Order of two Bloch levels at k = (1/2, 1/2, 1/2) in a body-centred tetragonal lattice with space group I4/mmm

A particle in the infinite continuum has H = −∇² + V, with

V = 0.2 C₁
C₁ = cos x cos z + cos y cos z

The coordinates are the phases bᵢ·r of the conventional cell's reciprocal basis, so ∇² = ∂x² + ∂y² + 0.25∂z², with energies in units of ħ²b₁²/2m. Reciprocal vectors G = (h, j, l) have integer entries with h + j + l even, and |G|² = h² + j² + 0.25l².

At Bloch vectors ±k, with k = (1/2, 1/2, 1/2), sector A is even under (x, y, z) → (y, x, z), and odd under (−y, −x, z) and (−y, −x, −z). Sector B is even under (x, y, −z) and (y, x, z), and odd under (−x, y, z). Bound their lowest levels, E_A and E_B, and Δ = E_B − E_A.

Bounds are rounded outwards (lower ones down, upper ones up). Percentages, and bounds on Δ for this V, come from the printed numbers.

Term by term, V ≥ v = −(0.2×2) = −0.4.

Sector A has symmetrized waves of kinetic energy 0.5625, 1.0625, 2.0625, …, of which ten are needed.

function | kinetic energy t | mean square
f₁ = sin(x/2 + y/2) cos(z/2) | 0.5625 | 1/4
f₂ = sin(x/2 + y/2) cos(3z/2) | 1.0625 | 1/4
f₃ = sin(3x/2 + y/2) cos(z/2) + sin(x/2 + 3y/2) cos(z/2) | 2.5625 | 1/2
f₄ = sin(3x/2 − y/2) cos(z/2) − sin(x/2 − 3y/2) cos(z/2) | 2.5625 | 1/2
f₅ = sin(3x/2 + y/2) cos(3z/2) + sin(x/2 + 3y/2) cos(3z/2) | 3.0625 | 1/2
f₆ = sin(3x/2 − y/2) cos(3z/2) − sin(x/2 − 3y/2) cos(3z/2) | 3.0625 | 1/2
f₇ = sin(3x/2 + 3y/2) cos(z/2) | 4.5625 | 1/4
f₈ = sin(3x/2 + 3y/2) cos(3z/2) | 5.0625 | 1/4
f₉ = sin(5x/2 + y/2) cos(z/2) + sin(x/2 + 5y/2) cos(z/2) | 6.5625 | 1/2
f₁₀ = sin(5x/2 + y/2) cos(3z/2) + sin(x/2 + 5y/2) cos(3z/2) | 7.0625 | 1/2

C₁f₁ = (1/4) f₃ + (1/4) f₅
Vf₁ = 0.05 f₃ + 0.05 f₅
C₁f₃ = (1/2) f₁ + (1/2) f₂ + (1/4) f₄ + (1/4) f₆ + (1/2) f₇ + (1/2) f₈ + (1/4) f₉ + (1/4) f₁₀
Vf₃ = 0.1 f₁ + 0.1 f₂ + 0.05 f₄ + 0.05 f₆ + 0.1 f₇ + 0.1 f₈ + 0.05 f₉ + 0.05 f₁₀

So f₁ has energy θ = 0.5625, and squared couplings (after normalization) w₃ = 0.05²×2 = 0.005 and w₅ = 0.05²×2 = 0.005. Orthogonal to f₁ and f₃, H ≥ t + v ≥ 1.0625 − 0.4 = 0.6625. So E = 0.5575 is a lower bound if the Schur complement of H − E on f₁ and f₃ is nonnegative. Each other function lowers that by at most the product of its couplings over t + v − E, which leaves 1/4 × [[a, b], [b, c]], with
a = 0.005 − 0.005/2.105 ≥ 0.00262
c = 4.01 − 0.01/0.105 − 0.005/1.605 − 0.005/2.105 − 0.01/3.605 − 0.01/4.105 − 0.005/5.605 − 0.005/6.105 ≥ 3.90235
b = 0.1
As a > 0 and ac ≥ b², E_A ≥ 0.5575. From above, f₁ + u f₃ has energy (0.5625 + 0.2 u + 5.125 u²)/(1 + 2 u²), and u = −0.025 gives E_A ≤ 0.5601.

Sector B starts at t = 0.5625, 1.0625, 2.0625, …, of which six are needed.

function | t | mean square
g₁ = sin(x/2) sin(y/2) cos(z/2) | 0.5625 | 1/8
g₂ = sin(x/2) sin(y/2) cos(3z/2) | 1.0625 | 1/8
g₃ = sin(x/2) sin(y/2) cos(5z/2) | 2.0625 | 1/8
g₄ = sin(3x/2) sin(y/2) cos(z/2) + sin(x/2) sin(3y/2) cos(z/2) | 2.5625 | 1/4
g₅ = sin(3x/2) sin(y/2) cos(3z/2) + sin(x/2) sin(3y/2) cos(3z/2) | 3.0625 | 1/4
g₆ = sin(3x/2) sin(y/2) cos(5z/2) + sin(x/2) sin(3y/2) cos(5z/2) | 4.0625 | 1/4

C₁g₁ = −(1/2) g₁ − (1/2) g₂ + (1/4) g₄ + (1/4) g₅
Vg₁ = −0.1 g₁ − 0.1 g₂ + 0.05 g₄ + 0.05 g₅
C₁g₂ = −(1/2) g₁ − (1/2) g₃ + (1/4) g₄ + (1/4) g₆
Vg₂ = −0.1 g₁ − 0.1 g₃ + 0.05 g₄ + 0.05 g₆

Here θ = 0.5625 − 0.1 = 0.4625, and w₂ = 0.1² = 0.01, w₄ = 0.05²×2 = 0.005 and w₅ = 0.05²×2 = 0.005. Keeping g₁ and g₂, with E = 0.4399 below 2.0625 − 0.4:
a = 0.0226 − 0.005/1.7226 − 0.005/2.2226 ≥ 0.01744
c = 0.6226 − 0.01/1.2226 − 0.005/1.7226 − 0.005/3.2226 ≥ 0.60996
|b| = |−0.1 − 0.005/1.7226| ≤ 0.10291
As a > 0 and ac ≥ b², E_B ≥ 0.4399. From above, g₁ + u g₂ has energy (0.4625 − 0.2 u + 1.0625 u²)/(1 + u²), and u = 0.16 gives E_B ≤ 0.4463.

So far −0.1202 ≤ Δ ≤ −0.1112, which already puts B lower. Now let P project on a sector's n functions of least kinetic energy, listed above or not. Ritz's upper bound ignores the rest. Schur's lower bound keeps the couplings to them, but lowers V to −0.4 among them. Aronszajn's lowers W = V + 0.4 ≥ 0 to WP(PWP)⁻¹PW, and also bounds the second level, which Temple's inequality needs.

sector | n | Ritz (upper) | Schur | Aronszajn | Temple | (upper − best lower)/splitting | time
A | 1 | 0.5625 | 0.5570 | 0.5570 | 0.4624 | 4.7% | 2 ms
A | 3 | 0.5625 | 0.5569 | 0.5570 | 0.5422 | 4.7% | 2 ms
A | 7 | 0.557988 | 0.557976 | 0.557976 | 0.557891 | 0.010% | 2 ms
A | 16 | 0.5579801 | 0.5579773 | 0.5579774 | 0.5579491 | 0.0023% | 3 ms
A | 37 | 0.55797756 | 0.55797755 | 0.55797755 | 0.55797754 | 8.5×10⁻⁶% | 4 ms
B | 1 | 0.463 | 0.416 | 0.422 | 0.387 | 35% | 3 ms
B | 3 | 0.4462 | 0.4399 | 0.4402 | 0.4271 | 5.1% | 2 ms
B | 7 | 0.440869 | 0.440855 | 0.440856 | 0.440779 | 0.011% | 4 ms
B | 16 | 0.44085725 | 0.44085695 | 0.44085696 | 0.44085389 | 0.00025% | 4 ms

Hence −0.11712060 ≤ Δ ≤ −0.11712030, and B is lower. Among all the levels at this k (uncertified), E_A is shared by bands 2 and 3 and E_B is band 1.

First-order perturbation theory gives Δ = −0.1. Second order gives 0.5625 − 0.005/2 − 0.005/2.5 ≈ 0.558000 for A, which is provably too high, by about 0.019% of |Δ|. For B it gives 0.4625 − 0.01/0.5 − 0.005/2 − 0.005/2.5 ≈ 0.438000, which is provably too low, by about 2.4% of |Δ|.

With λV in place of V, the two unrounded second-order sums predict Δ ≈ −0.1 λ − 0.02 λ².

λ | predicted | certified Δ
−1 | 0.0800 | [0.0771, 0.0772]
0.25 | −0.0263 | [−0.0263, −0.0262]
0.5 | −0.0550 | [−0.0547, −0.0546]
1 | −0.120 | [−0.118, −0.117]
2 | −0.280 | [−0.259, −0.258]
4 | −0.720 | [−0.579, −0.578]